The best order of 7 unequal screened charges in a linear harmonic trap

7 classical particles move on the x axis: 2 of kind A (charge q = 2, trap energy x²), 2 of kind B (charge q = 3, trap energy 1.5x²), 1 of kind C (charge q = 4, trap energy 2x²) and 2 of kind D (charge q = 6, trap energy 3x²). A pair at distance r adds qq′ exp(−r)/r. Find the order in the ground state, and enclose its energy E₀.

Bounds, including the cost of other orders, are rounded outwards (lower ones down, upper ones up), and the closest rival's energy down and its slack up. Percentages come from the printed bounds.

Clusters first. Write each trap energy as kx²/2. The k total 26, so Lagrange's identity bounds the trap energy below by Σ_pairs kk′r²/52, and each pair can be minimized alone.
pair | number | energy | best r | minimum
AA | 1 | (1/13)r² + 4 exp(−r)/r | 2.13 | 0.5722
AB | 4 | (3/26)r² + 6 exp(−r)/r | 2.13 | 0.8582
AC | 2 | (2/13)r² + 8 exp(−r)/r | 2.13 | 1.1443
AD | 4 | (3/13)r² + 12 exp(−r)/r | 2.13 | 1.7165
BB | 1 | (9/52)r² + 9 exp(−r)/r | 2.13 | 1.2874
BC | 2 | (3/13)r² + 12 exp(−r)/r | 2.13 | 1.7165
BD | 4 | (9/26)r² + 18 exp(−r)/r | 2.13 | 2.5747
CD | 2 | (6/13)r² + 24 exp(−r)/r | 2.13 | 3.4330
DD | 1 | (9/13)r² + 36 exp(−r)/r | 2.13 | 5.1494
So E₀ ≥ 40.19. The sum of a triple's three such pair energies has the minimum (certified as below) ABA 2.875 (×2), ACA 3.491 (×1), ADA 4.690 (×2), ABB 3.828 (×2), ACB 4.615 (×4), ADB 6.135 (×8), ADC 7.560 (×4), ADD 10.362 (×2), BCB 5.994 (×1), BDB 7.856 (×2), BDC 9.548 (×4), BDD 12.862 (×2), CDD 15.310 (×1). Each pair lies in 5 triples, and dividing the total by 5 gives E₀ ≥ 49.14. The 35 clusters of 4, divided by 10, give 57.44. The 21 clusters of 5, divided by 10, give 64.70.

In a fixed order each pair energy is convex in x′ − x, so it lies above its tangent at trial positions, a constant force qq′ e⁻ʳ(1 + r)/r². The particles then decouple. With G the net force on one from the others, minimizing kx²/2 − Gx gives E ≥ E_trial − Σ (kx − G)²/(2k) for that whole order. Take ABCDDBA at −3.17, −2.22, −1.26, −0.17, 1.05, 2.16, 3.12. For each later particle, a row gives the distance, the pair energy and the force on that particle.
A₁ | 0.95, 2.4426, 5.014 | 1.91, 0.6202, 0.945 | 3, 0.1991, 0.266 | 4.22, 0.0418, 0.052 | 5.33, 0.0055, 0.006 | 6.29, 0.0012, 0.001
B₂ | 0.96, 4.7862, 9.772 | 2.05, 1.1304, 1.682 | 3.27, 0.2092, 0.273 | 4.38, 0.0257, 0.032 | 5.34, 0.0054, 0.006
C₃ | 1.09, 7.4029, 14.195 | 2.31, 1.0313, 1.478 | 3.42, 0.1148, 0.148 | 4.38, 0.0229, 0.028
D₄ | 1.22, 8.7117, 15.852 | 2.33, 0.7516, 1.074 | 3.29, 0.1359, 0.177
D₅ | 1.11, 5.3442, 10.159 | 2.07, 0.7315, 1.085
B₆ | 0.96, 2.3931, 4.886
particle | G | kx | slack
A₁ | −6.284 | −6.34 | 0.00078
B₂ | −6.751 | −6.66 | 0.0014
C₃ | −5.132 | −5.04 | 0.0011
D₄ | −0.96 | −1.02 | 0.00030
D₅ | 6.411 | 6.3 | 0.0010
B₆ | 6.533 | 6.48 | 0.00047
A₇ | 6.183 | 6.24 | 0.00081
The rows' pair energies sum to 3.3104 + 6.1569 + 8.5719 + 9.5992 + 6.0757 + 2.3931, and the trap adds 40.7437. The minimum for ABCDDBA is therefore in [76.8450, 76.8509].

trial for ABCDDBA | lower | upper | gap/E₀
equal spacing 1 from −3.1, matched to the equilibrium | 55 | 79 | 31%
equilibrium rounded to 0.1 | 73.3 | 77.1 | 4.9%
equilibrium rounded to 0.01 | 76.8450 | 76.8509 | 0.0077%
equilibrium rounded to 0.001 | 76.85006 | 76.85030 | 0.00031%
Measured from the final upper bound, the cluster bounds leave 48%, 36%, 25% and 16%.

The closest rival, ABBDDCA, taken at −3.19, −2.25, −1.37, −0.36, 0.85, 2.03, 3.08, has the unbalanced forces −0.009, 0.233, −0.366, −0.037, 0.408, −0.264, 0.055, so it can't go below its energy less its slack, 77.099 − 0.055 = 77.044. Certifying all 318 orders (up to reflection) at their equilibria, in interval arithmetic, took 0.6 s. The table has the lowest 14 and the highest two.
rank | order | spacings | E, at least
1 | ABCDDBA | 0.95, 0.96, 1.09, 1.22, 1.11, 0.96 | 76.85028
2 | ABBDDCA | 0.94, 0.87, 1.01, 1.21, 1.17, 1.05 | 77.097
3 | ABDCDBA | 0.95, 1.10, 1.08, 1.08, 1.10, 0.95 | 77.164
4 | ABDDBCA | 0.96, 1.11, 1.22, 1.00, 0.93, 1.04 | 77.216
5 | AACDDBB | 0.83, 0.89, 1.11, 1.21, 1.07, 0.99 | 77.222
6 | AABDDCB | 0.82, 0.80, 1.03, 1.21, 1.14, 1.09 | 77.343
7 | ABCDDAB | 0.95, 0.96, 1.09, 1.22, 0.99, 0.88 | 77.383
8 | ABDDCAB | 0.96, 1.11, 1.22, 1.09, 0.85, 0.87 | 77.425
9 | AADDCBB | 0.84, 1.03, 1.23, 1.08, 0.93, 0.98 | 77.495
10 | ABDBDCA | 0.95, 1.10, 0.99, 0.98, 1.17, 1.05 | 77.541
11 | ABADDCB | 0.94, 0.77, 0.92, 1.21, 1.14, 1.09 | 77.614
12 | AADCDBB | 0.84, 1.03, 1.08, 1.07, 1.07, 0.99 | 77.661
13 | ACDDBAB | 1.05, 1.17, 1.21, 1.01, 0.76, 0.86 | 77.698
14 | ABDCDAB | 0.95, 1.10, 1.08, 1.07, 0.98, 0.88 | 77.701
317 | DBBAACD | 1.06, 0.77, 0.64, 0.56, 0.73, 1.16 | 85.63
318 | DBAABCD | 1.06, 0.67, 0.56, 0.64, 0.84, 1.16 | 85.64
The first equilibrium's energy is at most 76.85029. So 76.85028 ≤ E₀ ≤ 76.85029, and the ground state is ABCDDBA. Any inequivalent order costs at least 0.24 more, about 0.31% of E₀.